A donor at the centre of a square quantum well in a magnetic field

An electron between hard walls at z = 0 and 1 has H = ½(p + A)² − 1/r, with r measured from z = 0.5 on the axis, and A = 2.5(−y, x), in effective atomic units. In the continuum, enclose E, the lowest level with L_z = −1 that is even about the midplane, measured from ½π² + 2.5.

Bounds are rounded outwards (lower ones down, upper ones up), with the costs Δ rounded down, and θ and the lowest K up. Percentages come from the printed bounds, and the one after “at most” is rounded up.

With ρ the distance in the plane, 1/r ≤ 1/ρ, and dropping the diamagnetic term gives the two-dimensional level n = 3/2, E ≥ −2/9 − 5, the last term being B(L_z − 1)/2.

Subband n is sin(nπz). The next six subbands of even parity, 3, 5, 7, 9, 11 and 13, cost 8, 24, 48, 80, 120 and 168 times ½π² more than the lowest, or at least Δ = 39.4, 118, 236, 394, 592 and 829. Hydrogen's ground state and the diamagnetic inequality give ⟨1/r⟩ ≤ √(2⟨K⟩) for the whole kinetic energy K. The ratio of that bound to K's excess over the threshold falls as K grows. So in the higher subbands it is greatest at their lowest K, about 47, where it's √94/39.4 ≤ θ = 0.25. So 0.75Δ is left after the attraction. Let V(ρ) be the elements of 1/r from the lowest subband, with V₁ the diagonal one. Keeping that subband alone, the planar well of depth V₁ bounds E from above. Completing a square with each higher subband's remaining cost gives the deeper well W = V₁ + ΣV²/(0.75Δ), which bounds it from below. The table shows three of the V. Its W sums five, unrounded, and charges the rest of the variance to the sixth Δ.
ρ | 1/ρ | V₁ | V to 3 | V to 5 | V to 7 | variance of 1/r | W | 3.16/ρ − 4.65 + 3.125ρ²
0.04 | 25.0 | 9.66 | −5.0 | 3.0 | −2.1 | 43 | 10.7 | 74.4
0.06 | 16.7 | 8.11 | −3.6 | 1.9 | −1.1 | 19 | 8.61 | 48.0
0.09 | 11.1 | 6.62 | −2.4 | 1.0 | −0.51 | 7.4 | 6.84 | 30.5
0.1 | 10.0 | 6.25 | −2.2 | 0.83 | −0.39 | 5.6 | 6.42 | 27.0
0.2 | 5.00 | 4.01 | −0.80 | 0.13 | −0.044 | 0.66 | 4.03 | 11.3
0.3 | 3.33 | 2.94 | −0.37 | 0.016 | −0.010 | 0.14 | 2.94 | 6.16
0.5 | 2.00 | 1.89 | −0.11 | −0.0082 | −0.0036 | 0.013 | 1.89 | 2.45
0.8 | 1.25 | 1.22 | −0.033 | −0.0044 | −0.0015 | 0.0011 | 1.22 | 1.30
1 | 1.00 | 0.985 | −0.017 | −0.0026 | −9.0e-4 | 3.1e-4 | 0.985 | 1.64
2 | 0.500 | 0.498 | −0.0023 | −4.1e-4 | −1.4e-4 | 5.6e-6 | 0.498 | 9.43
The last column is proved to exceed W, so E ≥ −5 + 4.65 − 3.16²/(2·1.5²) ≥ −2.57. The mean squared separation along z is 1·(1/12 − 0.5/π²) ≈ 0.03267, so far out V₁ ≈ 1/ρ − 0.0163/ρ³.

Fine staircases put V₁'s level between −1.38590 and −1.38531, so E ≤ −1.38531. All the V² add up to the variance of 1/r in the lowest subband, so W's sum can stop after a few terms, with the remainder charged to the next Δ:
terms | next Δ | lower | gap/binding | seconds
0 | 39.4 | −1.38699 | 0.12% | 0.5
1 | 118 | −1.38692 | 0.12% | 0.5
2 | 236 | −1.38692 | 0.12% | 0.5
3 | 394 | −1.38692 | 0.12% | 0.6
5 | 829 | −1.38692 | 0.12% | 0.5
So one subband misses at most 0.12% of the binding energy, which is taken at the upper bound. The staircases' own error is 37% of the last gap.

The one-subband state has ⟨ρ⟩ ≈ 0.784 and ⟨V₁⟩ ≈ 1.44, and ⟨V²⟩/Δ is 0.029/39.4 ≈ 7.4e-4 for 3, 0.0020/118 ≈ 1.7e-5 for 5, 5.5e-4/236 ≈ 2.3e-6 for 7, 1.8e-4/394 ≈ 4.6e-7 for 9 and 8.3e-5/592 ≈ 1.4e-7 for 11 (uncertified).

Moving the donor (at the centre only odd n couple):
its z | θ | lower | upper | gap/binding
0.5 | 0.25 | −1.38692 | −1.38531 | 0.12%
0.375 | 0.46 | −1.36373 | −1.35941 | 0.32%
0.25 | 0.46 | −1.29730 | −1.29017 | 0.55%
0.125 | 0.46 | −1.20368 | −1.19699 | 0.56%
0 | 0.46 | −1.10338 | −1.09839 | 0.45%
−0.25 | 0.46 | −0.92319 | −0.92046 | 0.30%